36 + 8 unequal charges on the sphere S⁴ with the long-range repulsion −r

44 classical particles lie on the unit sphere in ℝ⁵: 36 of kind A with charge q = 1 and 8 of kind B with charge q = 3. A pair at chord distance r has the energy qq′ times −r. Enclose the lowest total energy E₀.

Bounds are rounded outwards (lower ones down, upper ones up). Unless stated otherwise, gaps come from the printed bounds.

With t = x·y = 1 − r²/2, two unit charges have f(t) = −(2 − 2t)^(1/2). The zonal polynomials of S⁴ are P₁ = t, P₂ = (5t² − 1)/4, P₃ = (7t³ − 3t)/4, P₄ = (21t⁴ − 14t² + 1)/8, … By the addition theorem, Σ_ij z_i z_j P_k(t_ij) ≥ 0 for any weights z.

First take z = q. Then any h = Σ c_k P_k ≤ f with c₁, c₂, … ≥ 0 gives E₀ ≥ [3600c₀ − 108h(1)]/2, as Σq = 60 and Σq² = 108. That is the Delsarte–Yudin problem for M = 100/3 ≈ 33.333 equal particles. If their low multipoles vanished, a particle's partners would have Σ t^j = M⟨t^j⟩ − 1, with the uniform average ⟨t^j⟩, that is −1, 5.6667, −1, 1.8571, −1, 0.5873, … The best h of degree m touches f at the nodes t of their Gauss or Radau rule, with weights w, and proves 54 Σ w f. The table uses the unrounded t and w.
m | t (w) | f(t) | lower bound
1 | −0.031 (32.33) | −1.436 | −2507.2
2 | −1 (5.06), 0.149 (27.27) | −2.000, −1.305 | −2468.0
3 | −0.493 (14.54), 0.346 (17.79) | −1.728, −1.143 | −2455.16
4 | −1 (1.21), −0.358 (16.12), 0.399 (15) | −2.000, −1.648, −1.096 | −2453.71
5 | −0.854 (2.47), −0.306 (15.54), 0.410 (14.32) | −1.926, −1.616, −1.086 | −2453.55

A single h touches f at the same t for all pairs, whatever their charges. Instead give pairs of the kinds a and b their own h_ab = c_ab + Σ G_k[a, b] P_k ≤ f. If the matrices G_k are positive semidefinite, each multipole term T_k = ½ Σ_ij q_i q_j G_k[a_i, a_j] P_k(t_ij) is nonnegative, and E is a constant plus Σ_pairs qq′(f − h_ab) + Σ T_k. A certificate of degree 4, checked in interval arithmetic, is
h_AA = −1.374091 + 0.75419 P₁ + 0.17523 P₂ + 0.06878 P₃ + 0.02183 P₄
h_AB = −1.375016 + 0.74818 P₁ + 0.16517 P₂ + 0.05527 P₃ + 0.01327 P₄
h_BB = −1.376585 + 0.74222 P₁ + 0.15569 P₂ + 0.04496 P₃ + 0.00807 P₄
The G_k pass an exact positivity test, with determinants 1.6×10⁻⁶, 4.3×10⁻⁷, 3.8×10⁻⁵, 7.5×10⁻⁸. The constant is qq′c_ab for each pair, less ½q² Σ_k G_k[a, a] for each particle:
E₀ ≥ 630 × (−1.374091) + 864 × (−1.375016) + 252 × (−1.376585) − 18 × 1.02003 − 36 × 0.95094 = −2453.184954.

Semidefinite programs give the best certificates. The middle columns are the dual optimum's nearest shell with at least 0.05 partners, as t (partners), and are uncertified.
degree | A around A | A around B | B around B | lower bound | seconds
1 | −0.003 (35) | −0.039 (36) | −0.076 (7) | −2507.0 | 0.07
2 | 0.195 (29.94) | 0.135 (29.34) | 0.073 (6.43) | −2467.8 | 0.09
4 | 0.519 (14.12) | 0.339 (18.1) | 0.208 (4.7) | −2453.179 | 0.2
5 | 0.564 (12.45) | 0.357 (13.36) | 0.22 (6.44) | −2452.729 | 0.1
6 | 0.567 (12.34) | 0.373 (11.61) | 0.239 (6.43) | −2452.612 | 0.2
10 | 0.57 (12.11) | 0.374 (11.76) | 0.237 (6.41) | −2452.609 | 0.2
18 | 0.57 (12.11) | 0.374 (11.76) | 0.237 (6.41) | −2452.609 | 0.4

The best of 800 numerical descents has its nearest pairs in these ranges (up to four in a row).
pairs | t (partners) | energy of all such pairs
A around A | 0.7 to −1 (35) | −865.3137
A around B | 0.48 to 0.28 (15.5), 0.01 to −0.67 (17.75), −0.73 to −0.84 (2.75) | −1224.7171
B around B | 0.22 to 0.16 (4.75), −0.58 to −0.65 (2.25) | −362.4257
So −2452.609 ≤ E₀ ≤ −2452.456. Relative to the correlation energy (the 57.94 saved over random positions), the gap is 1.9% with a single h of degree 5, and with matrices 94% at degree 1, 26% at 2, 1.2% at 4, 0.47% at 5, 0.27% at 6, 0.26% at 10 and 0.26% at 18.

From unrounded values, the last gap comes from f − h on AA pairs (22%), f − h on AB pairs (22%), T₃ (12%), T₅ (11%) and other terms, each no larger (33% in all). In the degree-18 certificate, the top eigenvectors of G₁, G₂, …, times the charges, weight a B 2.97, 2.75, 2.22, 1.3 times as much as an A, against the charge ratio 3.